The kinetic energy of HNF⁻ from energy bounds alone

HNF⁻ lies in the yz plane, with z pointing from N to F and H on the +y side. It has N–H = 1.05 Å, N–F = 1.56 Å and ∠HNF = 95°. Ĥ is the Coulomb Hamiltonian of 14 electrons (4 more are frozen) in 9 orbitals: 3a′² 4a′² 5a′² 1a″² 6a′² 7a′² 2a″² of Hartree–Fock (RHF) in aug-cc-pVDZ, and the 2 virtual combinations closest to the STO-3G space. Its rounded integrals define a finite-basis problem, not the continuum one. Energies are in mEh, with totals counted from E(RHF) = −154.357 Eh. The Fock levels are 3a′ −1254 (92% on F), 4a′ −746 (68% on N), 5a′ −368 (70% on F), 1a″ −347 (92% on F), 6a′ −316 (77% on F), 7a′ −199 (65% on N), 2a″ −93 (91% on N), 8a′ 589 (75% on N) and 9a′ 847 (55% on H). Percentages are uncertified weights of orbitals on atoms and, below, of vectors in excitations i → a of the RHF determinant (only the largest are listed).

ψ is the lowest of 302 ¹A′ states (in Cs), and A is the kinetic energy, ½Σp² over the 14 active electrons (in Eh). Operators are projected on these states. Enclose ⟨A⟩ in ψ from the concavity of the lowest energy of Ĥ + λA, using a sharp floor under the second level and these trial states, found anew at each λ in fixed orbitals: Ritz vectors in the Hartree–Fock determinant's Krylov spaces. Bounds are rounded outwards. Widths are taken from the printed bounds; other table entries, intermediate steps and diagnostics use unrounded values.

As exceptions, the worked example's bounds on ⟨A⟩, its δ, each λ* and ratios quoted in the text come from the printed numbers. The Ritz bound U is rounded up, and Temple's L down.

Shell by shell, RHF gives 2×3.752 (3a′) + 2×2.138 (4a′) + 2×2.442 (5a′) + 2×2.871 (1a″) + 2×2.698 (6a′) + 2×2.012 (7a′) + 2×1.767 (2a″) ≈ 35.36. A's spectrum lies between A₋ = 30.9 and A₊ = 42.8. With ψ as a trial state, the lowest ¹A′ level of Ĥ + λ(A − 35.4) obeys E₀(λ) ≤ E₀(0) + λ(⟨A⟩ − 35.4). So ⟨A⟩ is enclosed by a Ritz bound U ≥ E₀(0) and Temple's L = E − σ²/(β − E) ≤ E₀(±λ), where E and σ are a trial state's mean energy and spread. β is the second level (at λ = 0, 84% 7a′ → 8a′) rounded down, and is proved by an untimed Cholesky factorization after lifting the lowest state. λ is in mEh per Eh.

Krylov 6 (6 functions) has U = −55.470. At λ = 10, L = −56.8236 − 14.023²/(282 + 56.8236) ≈ −57.404, so ⟨A⟩ ≥ 35.4 + (−57.404 + 55.470)/10 ≈ 35.20. At λ = −10, L = −55.0277 − 14.203²/(260 + 55.0277) ≈ −55.669, so ⟨A⟩ ≤ 35.4 + (−55.470 + 55.669)/10 ≈ 35.42.
λ | E | σ | β | L | ⟨A⟩
−50 | −63.132 | 16.3 | 204 | −64.126 | ≤ 35.58
−20 | −55.533 | 14.1 | 248 | −56.189 | ≤ 35.44
−10 | −55.028 | 14.2 | 260 | −55.669 | ≤ 35.42
−5 | −55.133 | 14.2 | 266 | −55.763 | ≤ 35.46
−2 | −55.308 | 14.2 | 269 | −55.930 | ≤ 35.63
0 | −55.470 | 14.2 | 271 | −56.087 | –
2 | −55.669 | 14.2 | 274 | −56.278 | ≥ 34.99
5 | −56.035 | 14.1 | 277 | −56.635 | ≥ 35.16
10 | −56.824 | 14.0 | 282 | −57.404 | ≥ 35.20
20 | −59.052 | 13.8 | 292 | −59.593 | ≥ 35.19
50 | −70.666 | 13.3 | 316 | −71.121 | ≥ 35.08

Summed over excited states, the uncertified curvature −E₀″(0) is χ = 2×1.08²/585 (58% 6a′ → 8a′) + 2×0.586²/1093 (41% 5a′ 7a′ → 8a′ 9a′) + 2×0.706²/1133 (38% 4a′ → 9a′) + 2×0.837²/1337 (61% 3a′ → 8a′) + … ≈ 0.00912. If the uncertainty δ = U − L(0) = 0.617 and χ stayed constant, ±λ would give a width of 2δ/λ + χλ, which is least, 0.21, at λ* = √(1.234/0.00912) ≈ 12. Of the actual 0.22, rounding aside, about 50% comes from the errors of L, 43% from curvature and the rest from the error of U. Upper bounds E cannot replace L: doing so at λ = ±0.05 would claim [35.30936, 35.30982], and miss the true 35.31013.

For each trial space, trying round λ in a range set by λ*, the excitation gap and A's spread, and with the width in units of 0.0516, the distance from RHF's 35.3617 to the uncertified true 35.3101:
trial | dimension | ms each | δ | λ* | best λ tried | lower | upper | width
RHF | 1 | <0.1 | 320 | 260 | 100, −50 | 31 | A₊ | 230
Krylov 2 | 2 | 0.3 | 37 | 90 | 100, −50 | 34.3 | 36.7 | 47
Krylov 4 | 4 | 0.5 | 4.0 | 30 | 50, −20 | 34.98 | 35.57 | 11
Krylov 6 | 6 | 0.7 | 0.62 | 12 | ±10 | 35.20 | 35.42 | 4.3
Krylov 8 | 8 | 1 | 0.060 | 3.6 | ±5 | 35.276 | 35.346 | 1.4
Krylov 12 | 12 | 1 | 0.0012 | 0.51 | ±0.5 | 35.3055 | 35.3149 | 0.18
Krylov 16 | 16 | 2 | 4.8×10⁻⁵ | 0.10 | ±0.1 | 35.3091 | 35.3111 | 0.039

From Krylov 6 to Krylov 16, δ shrinks 13000-fold and the width 110-fold. The RHF value, 35.36166, is first excluded by Krylov 8, and Krylov 16 proves that correlation in this space lowers ⟨A⟩ by 0.0505 to 0.0526 Eh. Of the uncertified shift, −0.0516, changes of occupation (chiefly 4a′ −0.011, 6a′ −0.030, 7a′ −0.023, 8a′ +0.052 and 9a′ +0.028) supply 0.0617. The other −0.1133 is off-diagonal, A_pq times the density matrix, with its largest terms from 6a′–8a′ (2×0.807×(−0.0488) ≈ −0.079), 5a′–8a′ (2×0.351×(−0.0286) ≈ −0.020) and 7a′–9a′ (2×0.331×(−0.0207) ≈ −0.014).

Varying N–F, with new orbitals but λ kept near its best value above, Krylov 16 gives:
N–F | RHF value | β − U | δ | λ | lower | upper
1.40 Å | 35.592 | 420 | 1.3×10⁻⁵ | ±0.05 | 35.60147 | 35.60247
1.56 Å | 35.362 | 327 | 4.8×10⁻⁵ | ±0.1 | 35.3091 | 35.3111
1.80 Å | 35.225 | 252 | 0.0012 | ±0.5 | 35.0993 | 35.1088
2.10 Å | 35.204 | 168 | 0.027 | ±0.5 | 35.07 | 35.19
2.50 Å | 35.232 | 103 | 0.067 | ±0.5 | 35.12 | 35.39

So ⟨A⟩ falls at each step up to 1.80 Å.